Is Seidl's plan optimal for three electrons with a softened Coulomb repulsion?

On a continuous line, the unit cells from x = 0 to 10 have constant densities ρ = A 0.05, B 0.05, C 0.05, D 0.1, E 0.15, F 0.35, G 0.7, H 0.45, J 0.45, K 0.65. Pairs at distance d repel with w = 1/√(d² + 6.25). V is the least mean repulsion of any plan, a joint distribution of the 3 positions with density ρ.

Bounds on V are rounded outwards (lower ones down, upper ones up), and percentages come from the printed numbers. Numbers after “at least” are rounded down, and those after “within” up, as is the constant κ.

With ∫xρ = 21.1 and ∫x²ρ = 161.60, the mean d² of a pair is at most (161.60 − 445.21/3) ≈ 13.2, which would need a fixed centre of mass. As w is falling and convex in d², V ≥ 0.680.

The running totals of ρ are 0.05, 0.1, 0.15, 0.25, 0.4, 0.75, 1.45, 1.9, 2.35, 3. Seidl's plan puts particles where they reach t, t + 1 and t + 2, for t uniform in (0, 1), moving linearly through
t | positions | repulsion, at the unrounded positions
0 | 0, 6.36, 8.22 | 0.583
0.05 | 1, 6.43, 8.33 | 0.615
0.1 | 2, 6.5, 8.44 | 0.655
0.15 | 3, 6.57, 8.56 | 0.707
0.25 | 4, 6.71, 8.78 | 0.765
0.35 | 4.67, 6.86, 9 | 0.804
0.4 | 5, 6.93, 9.08 | 0.829
0.45 | 5.14, 7, 9.15 | 0.836
0.75 | 6, 7.67, 9.62 | 0.876
0.9 | 6.21, 8, 9.85 | 0.874
1 | 6.36, 8.22, 10 | 0.873
Integrating over t gives V ≤ 0.8052094. The plan would be optimal if w were convex in d, but w is concave below d ≈ 1.77. The tangent at d = 3.19 stays under w down to 0, and using it on that stretch makes w convex and gives V ≥ 0.7888048. The two differ because neighbours come within 1.67.

A plan on cell centres becomes a continuous one, with the same distances, when all particles slide together across their cells. This one gives V ≤ 0.8105:
probability | cells | d | repulsion, rounded
0.05 | AGJ | 6, 8, 2 | 0.1538 + 0.1193 + 0.3123 = 0.5854
0.05 | BGJ | 5, 7, 2 | 0.1789 + 0.1345 + 0.3123 = 0.6257
0.05 | CGJ | 4, 6, 2 | 0.2120 + 0.1538 + 0.3123 = 0.6781
0.05 | DGJ | 3, 5, 2 | 0.2561 + 0.1789 + 0.3123 = 0.7473
0.05 | DHJ | 4, 5, 1 | 0.2120 + 0.1789 + 0.3714 = 0.7623
0.15 | EHK | 3, 5, 2 | 0.2561 + 0.1789 + 0.3123 = 0.7473
0.25 | FHK | 2, 4, 2 | 0.3123 + 0.2120 + 0.3123 = 0.8366
0.1 | FJJ | 3, 3, 0 | 0.2561 + 0.2561 + 0.4000 = 0.9122
0.25 | GGK | 0, 3, 3 | 0.4000 + 0.2561 + 0.2561 = 0.9122

For a lower bound, take any plan and round each coordinate up or down at random, independently and without bias, to a mesh of spacing h. That adds a variance of h²/6 on average, so if w″ ≤ κ the repulsion rises by at most κh²/6 for each pair, or κh²/2 in all. Here w″ peaks at d² = 9.375, and κ = 0.013 suffices. Whatever the plan, each cell's weight goes equally to its ends, giving node occupations m. So for any potential u on the nodes, the rounded plan costs at least the mesh bound, Σmu + min(repulsion − Σu), minimized over all their configurations. For h = 1, with an optimal u rounded:
x = 0, 1, 2, 3, 4, 5, 6, 7, 8, 9, 10: m = 0.025, 0.05, 0.05, 0.075, 0.125, 0.25, 0.525, 0.575, 0.45, 0.55, 0.325; u = 0, 0.0403, 0.0908, 0.1432, 0.2124, 0.3017, 0.4049, 0.4325, 0.4298, 0.3515, 0.2512
Rounded down, Σmu is 1.04890 and the minimum is −0.24924, with particles at 1, 6 and 8.

Finer meshes, with upper bounds from sliding plans across cells of side h (the best of which stands for V in gap/V), give
h | nodes | mesh bound | κh²/2, rounded up | V ≥ | V ≤ | gap/V | time
1 | 11 | 0.7996 | 0.0065 | 0.7931 | 0.8105 | 2.2% | 0.01 s
1/2 | 21 | 0.8021 | 0.0017 | 0.8004 | 0.8060 | 0.70% | 0.01 s
1/4 | 41 | 0.80325 | 0.00041 | 0.80284 | 0.80418 | 0.17% | 0.03 s
1/8 | 81 | 0.80351 | 0.00011 | 0.80340 | 0.80374 | 0.042% | 0.1 s
1/16 | 161 | 0.803577 | 0.000026 | 0.803551 | 0.803622 | 0.0088% | 0.5 s
1/32 | 321 | 0.8035878 | 0.0000064 | 0.8035814 | 0.8036002 | 0.0023% | 3 s

In the finest mesh plan, particles can coincide, and the centre of mass has variance 0.61, against 0.75 in Seidl's. A particle's mean distance to its nearest neighbour, by its cell, is (uncertified)
cell | A | B | C | D | E | F | G | H | J | K
Seidl's plan | 5.89 | 4.96 | 4.04 | 3.14 | 2.32 | 1.78 | 1.91 | 1.75 | 1.96 | 1.99
mesh plan | 5.97 | 5.06 | 4.17 | 3.33 | 2.63 | 2.16 | 1.23 | 1.93 | 1.40 | 2.21

The best of these bounds are 0.8035814 ≤ V ≤ 0.8036002, so Seidl's plan is too high by at least 0.20%. Changing the range in w = 1/√(d² + s), and taking the better of the mesh h = 1/16 and the bounds from Seidl's plan:
s | V ≥ | V ≤ | Seidl's plan | which is
1 | 1.0921 | 1.0922 | 1.0922 | optimal, as the tangent at d = 1.28 leaves w unchanged at all its distances
2.25 | 0.99240 | 0.99254 | 0.99254 | within 0.015%, but not proved optimal
16 | 0.59971 | 0.59975 | 0.60525 | too high by at least 0.91%
56.25 | 0.36653 | 0.36655 | 0.36921 | too high by at least 0.72%